Laser alignment of ClNS at 100 GW/cm²

Treat ClNS as a rigid rotor with polarizabilities 11.85, 5.6 and 4.73 Å³ along its principal axes of inertia a, b and c (B3LYP/def2-TZVPPD), in a linearly polarized, nonresonant laser. With no angular momentum about the polarization, a state is a function of the polarization's direction n = (x, y, z) in that frame. In GHz, with L = −i n×∇ on the unit sphere, rounded rotational constants, a coupling of 0.3163 per Å³·GW/cm² and an isotropic shift dropped,

H = 58.2 L_x² + 3.63 L_y² + 3.42 L_z² − 225x² − 28y².

Ignoring nuclear spin, bound the ground level E, the distance δ to the lowest level that is odd under n → −n, and the alignment ⟨x²⟩. All claims are about this model, not about experiment.

Bounds, including derived ones, are rounded outwards (lower ones down, upper ones up). Percentages come from the printed numbers.

Write X = x², Y = y² and Z = z², so that X + Y + Z = 1. Since ‖(iL_x − w·yz)ψ‖² ≥ 0, L_x² ≥ w(Z − Y) − w²YZ for any real w, and cyclically for the other axes. The choices w = (−0.104, 7.2, −7.096) give

58.2 L_x² ≥ −6.0528(Z − Y) − 0.6294912YZ,
3.63 L_y² ≥ 26.136(X − Z) − 188.1792ZX,
3.42 L_z² ≥ −24.26832(Y − X) − 172.20799872XY,

so H ≥ U ≈ −174.596X − 46.216Y − 32.189Z − 0.629YZ − 188.179ZX − 172.208XY. A quadratic on a triangle is lowest at a corner, or at a stationary point of an edge or of the inside. The corners give −174.596, −46.216 and −32.189, and the stationary points −177.379 at (0.878, 0, 0.122) and −177.384 at (0.873, 0.127, 0). Hence E ≥ −177.39, where the potential alone gives −225.

The table shows what each square is worth, with the other w's optimized again. If the w's add to zero, U is the local energy of the exponential of a quadratic form, as in Barta's method. Slack is the distance to the best upper bound below, −174.11692811, relative to the zero-point energy 50.9.

choice | bound | slack
all three free | −177.39 | 6.4%
sum zero: (−0.104, 7.2, −7.096) | −177.39 | 6.4%
without 58.2 L_x² | −177.40 | 6.5%
without 3.63 L_y² | −192.2 | 36%
without 3.42 L_z² | −190.6 | 32%

Here the third free parameter gains almost nothing over Barta's form.

From above, |x|⁶ has ⟨x²⟩ = 13/15 and energy 7.05·36/11 − 225·13/15 − 28/15, so E ≤ −173.79, too high by 0.64% of the zero-point energy. To converge, keep the spherical harmonics of one parity up to degree J (Ritz's upper bound), and among the rest replace the potential by −225. That lowers H and leaves only degree J + 2 coupled, while higher degrees lie above 3.42(J + 4)(J + 5) − 225.

J (even, odd) | E | odd level | δ | time
0, 1 | [−231, −84] | [−219, −133] | [−135, 98] | 10 ms
2, 3 | [−201, −157] | [−185, −168] | [−28, 33] | 20 ms
4, 5 | [−176.3, −172.2] | [−174.47, −173.64] | [−2.3, 2.7] | 20 ms
6, 7 | [−174.17, −174.02] | [−174.122, −174.100] | [−0.11, 0.07] | 20 ms
8, 9 | [−174.1176, −174.1148] | [−174.11587, −174.11557] | [−0.0011, 0.0021] | 30 ms
10, 11 | [−174.116933, −174.116906] | [−174.1158081, −174.1158058] | [0.001097, 0.001128] | 40 ms
12, 13 | [−174.11692815, −174.11692798] | [−174.11580774, −174.11580770] | [0.00112024, 0.00112045] | 60 ms
14, 15 | [−174.11692813, −174.11692811] | [−174.11580774, −174.11580771] | [0.00112037, 0.00112042] | 100 ms

This passes the three squares at J = 4. Without the laser δ would be 7.05, so it is now 0.00016 of that. E is concave in the coefficient 225 of −x², with slope −⟨x²⟩. It is at least −172.377 at 223 and −175.8582 at 227, and at most −174.1169 midway. So (−172.377 + 174.1169)/2 ≤ ⟨x²⟩ ≤ (−174.1169 + 175.8582)/2, and the a axis of ClNS has 0.86995 ≤ ⟨x²⟩ ≤ 0.87065. The last Ritz state has means (0.87, 0.065, 0.064) for (X, Y, Z), uncertified.

Gaps and ratios use the printed bounds unless stated. Intermediate decimals and uncertified values are each rounded from full precision.